Model of an ion on its carrier and first blue sideband: bounds on ⟨σz⟩

A doublet (σz = ±1, σ₊ = σ₋† = |↑⟩⟨↓|) couples to an untruncated oscillator a. In units of a's quantum,
H = a†a + 2.5σz + 0.25(σ₊ + σ₋) + (a†σ₊ + aσ₋).
Enclose ⟨σz⟩ in the lowest of the states that H connects to |0,↑⟩ (no quanta).

Bounds are rounded outwards (lower ones down, upper ones up), and pivots are rounded down. Widths come from the printed numbers.

aσ₋ annihilates |0,↑⟩, and σ₋ and a†σ₊ alternately generate |0,↑⟩, |0,↓⟩, |1,↑⟩, |1,↓⟩, |2,↑⟩, …. In this chain d(n) = ⟨n|H|n⟩ and β(n) = ⟨n−1|H|n⟩², counting sites from 0.
|j,↑⟩: d(2j) = j + 2.5, β(2j) = j.
|j,↓⟩: d(2j+1) = j − 2.5, β(2j+1) = 0.0625.
Thus d = 2.5, −2.5, 3.5, −1.5, 4.5, −0.5, 5.5, 0.5, … and β = 0, 0.0625, 1, 0.0625, 2, 0.0625, 3, 0.0625, ….

The lowest state is a trial state for H + εσz, whose lowest level therefore obeys E(ε) ≤ E(0) + ε⟨σz⟩. So E(0) is needed from above, and E(±ε) from below. The state ψ = (5, −100, 16, −5, 1) has Σψ² = 10307 and Σdψ² = 62.5 − 25000 + 896 − 37.5 + 4.5 = −24074.5, and the links subtract 2(500√0.0625 + 1600√1 + 80√0.0625 + 5√2) ≥ 3504.1, so ⟨H⟩ ≤ (−24074.5 − 3504.1)/10307 ≤ −2.6757. Its own value of σz, (25 − 10000 + 256 − 25 + 1)/10307 ≈ −0.945, is no bound.

For ε = 0.05, d(2j) = j + 2.55 and d(2j+1) = j − 2.55. For any weight q > 0, a link can lower the energy by at most qψ(n)² + (β/q)ψ(n−1)², by a completed square. So H ≥ diag R, with R(n) = d(n) − q(n) − β(n+1)/q(n+1) and q(0) = 0. The weights q(2j) = 0.8j and q(2j+1) = 0.625 give
R(2j) = j + 2.55 − 0.8j − 0.1 = 0.2j + 2.45,
R(2j+1) = j − 2.55 − 0.625 − 1.25 = j − 4.425.
Beyond site 4, R(n) ≥ R(5) = −2.425 ≥ x = −2.7232, so there the pivots of H − x, eliminated inwards by p(n) = d(n) − x − β(n+1)/p(n+1), are at least q(n). From q(5) = 0.625, rounding down:
p(4): 7.2732 − 0.0625/0.625 → 7.1732
p(3): 1.1732 − 2/7.1732 → 0.8943
p(2): 6.2732 − 0.0625/0.8943 → 6.2033
p(1): 0.1732 − 1/6.2033 → 0.0119
p(0): 5.2732 − 0.0625/0.0119 → 0.021
All are positive, so E(0.05) ≥ −2.7232.

For ε = −0.05, d(2j) = j + 2.45 and d(2j+1) = j − 2.45. The same q gives R(2j) = 0.2j + 2.35 and R(2j+1) = j − 4.325. Beyond site 4, R(n) ≥ R(5) = −2.325 ≥ x = −2.6289, and from q(5) = 0.625:
p(4): 7.0789 − 0.0625/0.625 → 6.9789
p(3): 1.1789 − 2/6.9789 → 0.8923
p(2): 6.0789 − 0.0625/0.8923 → 6.0088
p(1): 0.1789 − 1/6.0088 → 0.0124
p(0): 5.0789 − 0.0625/0.0124 → 0.0385
So E(−0.05) ≥ −2.6289.

Hence ⟨σz⟩ ≥ (−2.7232 + 2.6757)/0.05 = −0.95 and ⟨σz⟩ ≤ (−2.6757 + 2.6289)/0.05 = −0.936. With more digits in the energies:
last site kept | ε | lower | upper | width/range of σz
2 | ±0.1 | −8.1 | 6.1 | 7.1
2 | ±0.01 | −72 | 70 | 71
2 | ±0.001 | −702 | 700 | 701
4 | ±0.1 | −0.9452 | −0.9413 | 0.0020
4 | ±0.01 | −0.9443 | −0.9423 | 0.0010
4 | ±0.001 | −0.952 | −0.935 | 0.0085
7 | ±0.1 | −0.9451 | −0.9414 | 0.0019
7 | ±0.01 | −0.94349 | −0.94312 | 1.9e-4
7 | ±0.001 | −0.943323 | −0.943285 | 1.9e-5

The curvature −E″(0) ≈ 0.036 adds about 0.036|ε| to the width at small ε, while errors in the energies are divided by |ε|. From the row with last site 7 and ε = ±0.001, −0.943323 ≤ ⟨σz⟩ ≤ −0.943285.